A particle in a wavy disc with the harmonics 1 and 3

A hard wall follows (ρ cos t, ρ sin t), with ρ = 1 + 0.15 cos t + 0.05 cos 3t. Bound the lowest eigenvalue λ of the continuum −∇² inside.

Bounds, including those on the sums u and v, are rounded outwards (lower ones down, upper ones up). Percentages come from the printed bounds.

The area is 1.0125π, so Faber–Krahn gives λ ≥ 5.711. In polar coordinates, these two sums solve −∇²ψ = k²ψ exactly, for k = 2.37 and 2.43:

u = J₀(2.37r) + 0.36 J₁(2.37r) cos θ + 0.02 J₂(2.37r) cos 2θ + 0.31 J₃(2.37r) cos 3θ
v = J₀(2.43r) + 0.38 J₁(2.43r) cos θ − 0.01 J₂(2.43r) cos 2θ + 0.31 J₃(2.43r) cos 3θ

Along the part of the wall that symmetry doesn't repeat, with each term rounded to four decimals and left out if that gives zero:

t | r | u on the wall | v on the wall
0° | 1.200 | −0.2027 + 0.1422 + 0.0096 + 0.0871 = 0.0362 | −0.2303 + 0.1405 − 0.0048 + 0.0911 = −0.0035
15° | 1.180 | −0.1839 + 0.1428 + 0.0083 + 0.0597 = 0.0269 | −0.2121 + 0.1419 − 0.0042 + 0.0625 = −0.0119
30° | 1.130 | −0.1326 + 0.1398 + 0.0047 = 0.0119 | −0.1623 + 0.1406 − 0.0024 = −0.0241
45° | 1.071 | −0.0669 + 0.1241 − 0.0490 = 0.0082 | −0.0977 + 0.1264 − 0.0517 = −0.0230
60° | 1.025 | −0.0126 + 0.0925 − 0.0044 − 0.0631 = 0.0124 | −0.0438 + 0.0949 + 0.0022 − 0.0666 = −0.0133
75° | 1.003 | 0.0139 + 0.0489 − 0.0074 − 0.0426 = 0.0128 | −0.0173 + 0.0503 + 0.0038 − 0.0450 = −0.0082
90° | 1.000 | 0.0182 − 0.0085 = 0.0097 | −0.0130 + 0.0044 = −0.0086
105° | 0.997 | 0.0225 − 0.0492 − 0.0074 + 0.0419 = 0.0078 | −0.0087 − 0.0507 + 0.0038 + 0.0443 = −0.0113
120° | 0.975 | 0.0497 − 0.0968 − 0.0042 + 0.0564 = 0.0051 | 0.0186 − 0.1001 + 0.0021 + 0.0597 = −0.0197
135° | 0.929 | 0.1090 − 0.1414 + 0.0357 = 0.0033 | 0.0783 − 0.1470 + 0.0378 = −0.0309
150° | 0.870 | 0.1882 − 0.1783 + 0.0037 = 0.0136 | 0.1585 − 0.1865 − 0.0019 = −0.0299
165° | 0.820 | 0.2570 − 0.2016 + 0.0059 − 0.0263 = 0.0350 | 0.2285 − 0.2119 − 0.0030 − 0.0280 = −0.0144
180° | 0.800 | 0.2841 − 0.2093 + 0.0066 − 0.0350 = 0.0464 | 0.2563 − 0.2203 − 0.0034 − 0.0372 = −0.0046

A fine grid with a bound on the second derivative proves u ≥ 0.0030 and v ≤ −0.0034 on the whole wall. As v(0) = 1, a nodal domain of v lies inside, so λ ≤ 2.43² = 5.9049. If u were negative somewhere inside, that nodal domain would have the level 2.37², and so by Faber–Krahn an area of at least 1.029π. The area 1.0125π is too small. So u is positive, and by Barta λ ≥ 2.37² = 5.6169, which falls short of the first bound. Linear programs for the coefficients, which must leave a margin for the gaps in the grid, give:

highest order | lower | upper | gap/upper | time
0 | 4.01 | 9.04 | 56% | 0.3 s
1 | 5.17 | 6.36 | 19% | 0.4 s
2 | 5.19 | 6.33 | 18% | 0.4 s
4 | 5.719 | 5.795 | 1.3% | 0.6 s
7 | 5.750 | 5.765 | 0.26% | 0.8 s
11 | 5.7556 | 5.7588 | 0.056% | 1.1 s
17 | 5.75687 | 5.75761 | 0.013% | 1.7 s

The best lower bound, 5.75687, beats Faber–Krahn by 0.80%.